Anticommutation bounds for the Γ model on a 12-site fragment of the honeycomb lattice

With Pauli matrices X, Y, Z on 12 sites, H is the sum of
YᵢZⱼ + ZᵢYⱼ on i–j = 2–4, 5–7, 8–10, 9–11
XᵢZⱼ + ZᵢXⱼ on i–j = 1–2, 4–5, 6–8, 7–9, 11–12
XᵢYⱼ + YᵢXⱼ on i–j = 2–3, 5–6, 9–10
Bound its lowest eigenvalue E₀.

Bounds, including those on the stars' eigenvalues, are rounded outwards (lower ones down, upper ones up). Percentages come from the printed bounds.

The 24 terms alone give E₀ ≥ −24×1 = −24. If strings P anticommute in pairs, (Σ cP)² = Σ c². Split H into such groups, and add up their minima:
  Y₂Z₄ + X₁Z₂ + X₂Y₃ ≥ −√3
  Z₂Y₄ + Z₁X₂ + Y₂X₃ ≥ −√3
  Y₅Z₇ + X₄Z₅ + X₅Y₆ ≥ −√3
  Z₅Y₇ + Z₄X₅ + Y₅X₆ ≥ −√3
  Y₈Z₁₀ + X₆Z₈ ≥ −√2
  Z₈Y₁₀ + Z₆X₈ ≥ −√2
  Y₉Z₁₁ + X₇Z₉ + X₉Y₁₀ ≥ −√3
  Z₉Y₁₁ + Z₇X₉ + Y₉X₁₀ ≥ −√3
  X₁₁Z₁₂ ≥ −1
  Z₁₁X₁₂ ≥ −1
So E₀ ≥ −6×√3 − 2×√2 − 2×1 ≥ −15.221.

Halving some terms between two groups does better:
  Y₂Z₄ + X₁Z₂ + X₂Y₃ ≥ −√3
  Z₂Y₄ + Z₁X₂ + Y₂X₃ ≥ −√3
  Y₅Z₇ + X₄Z₅ + X₅Y₆ ≥ −√3
  Z₅Y₇ + Z₄X₅ + Y₅X₆ ≥ −√3
  Y₈Z₁₀ + X₆Z₈ ≥ −√2
  Z₈Y₁₀ + Z₆X₈ ≥ −√2
  0.5Y₉Z₁₁ + X₇Z₉ + X₉Y₁₀ ≥ −1.5
  0.5Y₉Z₁₁ + X₁₁Z₁₂ ≥ −√1.25
  0.5Z₉Y₁₁ + Z₇X₉ + Y₉X₁₀ ≥ −1.5
  0.5Z₉Y₁₁ + Z₁₁X₁₂ ≥ −√1.25
So E₀ ≥ −4×√3 − 2×√2 − 2×1.5 − 2×√1.25 ≥ −14.993.

Or split H into stars, each with half of each of one site's bonds. Their lowest eigenvalues are at least −1 for {1,3,12}, −1.708 for {2,5,9} and −1.367 for {4,6,7,8,10,11}, so E₀ ≥ −16.326.

From above, take a stabilizer state with Y₈Z₁₀ = Z₈Y₁₀ = X₁Z₂ = Z₁X₂ = X₄Z₅ = Z₄X₅ = X₇Z₉ = Z₇X₉ = X₁₁Z₁₂ = Z₁₁X₁₂ = −1. The other 14 terms average 0, as each anticommutes with one of these (Y₂Z₄ with X₁Z₂, Z₂Y₄ with Z₁X₂, Y₅Z₇ with X₄Z₅, Z₅Y₇ with Z₄X₅, Y₉Z₁₁ with X₇Z₉, Z₉Y₁₁ with Z₇X₉, X₆Z₈ with Y₈Z₁₀, Z₆X₈ with Y₈Z₁₀, …). So E₀ ≤ −10×1 = −10.

A Lanczos vector on 4096 states certifies E₀ ≤ −13.80271. Relative to that upper bound, the groups are 8.6% off, the stars 18% and the stabilizer state 28%. A moment bound minimizes ⟨H⟩ requiring only ⟨O†O⟩ ≥ 0, for O in the span of 1 and:
  the 36 single Paulis (198 moments after symmetry): no gain over −24
  the 24 terms, knowing only which anticommute (Lovász): E₀ ≥ −14.983, 8.6% off
  the terms, with their true products (255 moments): E₀ ≥ −14.983, 8.6% off
  + all strings on a site or bond (1269 moments, 0.9 s): E₀ ≥ −14.315, 3.7% off
  + products of touching terms (2286 moments, 3 s): E₀ ≥ −14.077, 2.0% off

Uncertified means of each type of term:
term | Lovász | last relaxation | a ground state
YZ | −0.561 | −0.495 | −0.453
ZY | −0.561 | −0.494 | −0.473
XZ | −0.688 | −0.665 | −0.676
ZX | −0.688 | −0.688 | −0.681
XY | −0.602 | −0.576 | −0.575
YX | −0.602 | −0.542 | −0.531